The head of the 3 ← 0 band of ⁸⁶Sr¹²⁸Te

For the ¹Σ⁺ state of ⁸⁶Sr¹²⁸Te, let ρ = r/(2.858 Å) > 0 be the scaled bond length and z = 1 − 1/ρ. At rotational quantum number J, in cm⁻¹,

H_J = 0.04016(−d²/dρ² + J(J + 1)/ρ²) + V, V = 257000z² − 365000z³ − 538000z⁴ + 1439000z⁵ + 26000000z⁶.

The constant B = 0.04016 belongs to the reduced mass 51.391 u. V was fitted to CCSD(T)/def2-TZVPP energies from 2.56 to 3.18 Å (rms error 1 cm⁻¹ about its unrounded minimum) and made to keep a single well outside that range; the rounded numbers define H_J.

Its eigenvalues are E(v, J), v = 0, 1, …. The R branch has lines R(J) = E(3, J + 1) − E(0, J). Find a J at which they stop rising and turn back, and prove it. All claims are about this model, not about experiment.

Bounds, including derived ones, are rounded outwards (lower ones down, upper ones up). Widths come from the rounded bounds, not all of which are printed.

An uncertified grid solution has rotational constants B₀ = 0.0401024 and B₃ = 0.0397555. With m = J + 1 the lines are then near 602.93 + 0.0798579m − 0.0003469m², highest at J ≈ 114.1. The centrifugal term −4Dm³, with D = 0.04016²/257000 = 6.28×10⁻⁹, moves this to 112.7, and the grid's own lines peak at J = 112. A proof needs opposite signs for

R(112) − R(111) = E(3, 113) − E(3, 112) − E(0, 112) + E(0, 111),
R(113) − R(112) = E(3, 114) − E(3, 113) − E(0, 113) + E(0, 112).

Upper bounds alone decide neither. Sharp lower bounds up to v = 3 need a rough one on v = 4. Sturm's theorem gives V ≥ 210800(z − 0.0012)² − 2 on z < 1. This Kratzer potential has the exact levels 210800·0.9988²·(1 − g/n²) − 2, with g = 210800/0.04016 = 5249003.98 and n = v + ½ + √(g + (J + ½)²). Hence E(4, 111) ≥ 1315.6 (n = 2298.282081), E(4, 112) ≥ 1324.5 (n = 2298.330908), E(4, 113) ≥ 1333.4 (n = 2298.380170) and E(4, 114) ≥ 1342.5 (n = 2298.429867).

At J = 113, the 4 functions ρ^(2503.3 + k) exp(−2490ρ), k = 0, 1, 2, 3, have Ritz values θ = 616.98234, 817.59464, 1017.12934, 1215.63348, rounded up. The residuals (H − θᵢ)φᵢ of the Ritz vectors have the Gram matrix

G ≈ [0.3266270, −2.833617, −0.1154360, 0.4066021; −2.833617, 24.99956, −3.270615, 0.8005588; −0.1154360, −3.270615, 62.33546, −6.855249; 0.4066021, 0.8005588, −6.855249, 122.0231].

The distances to 1333.4 are d = 716.4177, 515.8054, 316.2707, 117.7665. Lehmann's lower bounds are the eigenvalues of the matrix form of Temple's formula,

θᵢδᵢⱼ − Gᵢⱼ/√(dᵢdⱼ) ≈ [616.98188, 0.00466, 0.00024, −0.00140; 0.00466, 817.54617, 0.00810, −0.00325; 0.00024, 0.00810, 1016.93224, 0.03552; −0.00140, −0.00325, 0.03552, 1214.59733],

namely E(0, 113) ≥ 616.98187, E(1, 113) ≥ 817.54616, E(2, 113) ≥ 1016.93223 and E(3, 113) ≥ 1214.59734.

The table's first two rows take their upper bounds from ρ^2503.3 to ρ^2506.3, times exp(−2490ρ), and each later row adds one power at either end. Widths of enclosures are relative to 2B = 0.08032, the spacing of lines near the band's origin. Bounds that are not printed are kept to 7 decimals. Lehmann's times leave out optimizing the Kratzer potential and the exponents.

lower bounds | width of E(0, 113) | width of E(3, 113) | R(112) − R(111) | R(113) − R(112) | time
Kratzer | 15800% | 79800% | [−77, 77] | [−77, 77] | 200 ms
Lehmann, 4 functions | 0.59% | 1290% | [−1.1, 1.1] | [−1.1, 1.1] | 30 ms
Lehmann, 6 functions | 0.0037% | 1280% | [−1.1, 1.1] | [−1.1, 1.1] | 20 ms
Lehmann, 8 functions | 0.00012% | 1.5% | [−0.0009, 0.0016] | [−0.0016, 0.0008] | 40 ms
Lehmann, 10 functions | 0.00012% | 0.041% | [0.000291, 0.000356] | [−0.000436, −0.000367] | 40 ms
Lehmann, 12 functions | 0.00012% | 0.00075% | [0.0003233, 0.0003247] | [−0.0004017, −0.0004003] | 50 ms

Both signs are first decided with 10 functions. The last row gives

J | E(0, J) | E(3, J + 1) | R(J)
111 | [599.0076540, 599.0076541] | [1206.4792354, 1206.4792360] | [607.4715813, 607.4715820]
112 | [607.9551667, 607.9551668] | [1215.4270721, 1215.4270727] | [607.4719053, 607.4719060]
113 | [616.9819262, 616.9819263] | [1224.4534306, 1224.4534312] | [607.4715043, 607.4715050]

So the R branch of ⁸⁶Sr¹²⁸Te turns back at J = 112, about 4.54 cm⁻¹ above the band's origin. The rigid estimate 114.1 is 2 lines too late, and the corrected one, 112.7, is 1 line too late.

Gaps and ratios use the printed bounds unless stated. Intermediate decimals and uncertified values are each rounded from full precision, but the formula for the lines and both estimates of J use the printed constants.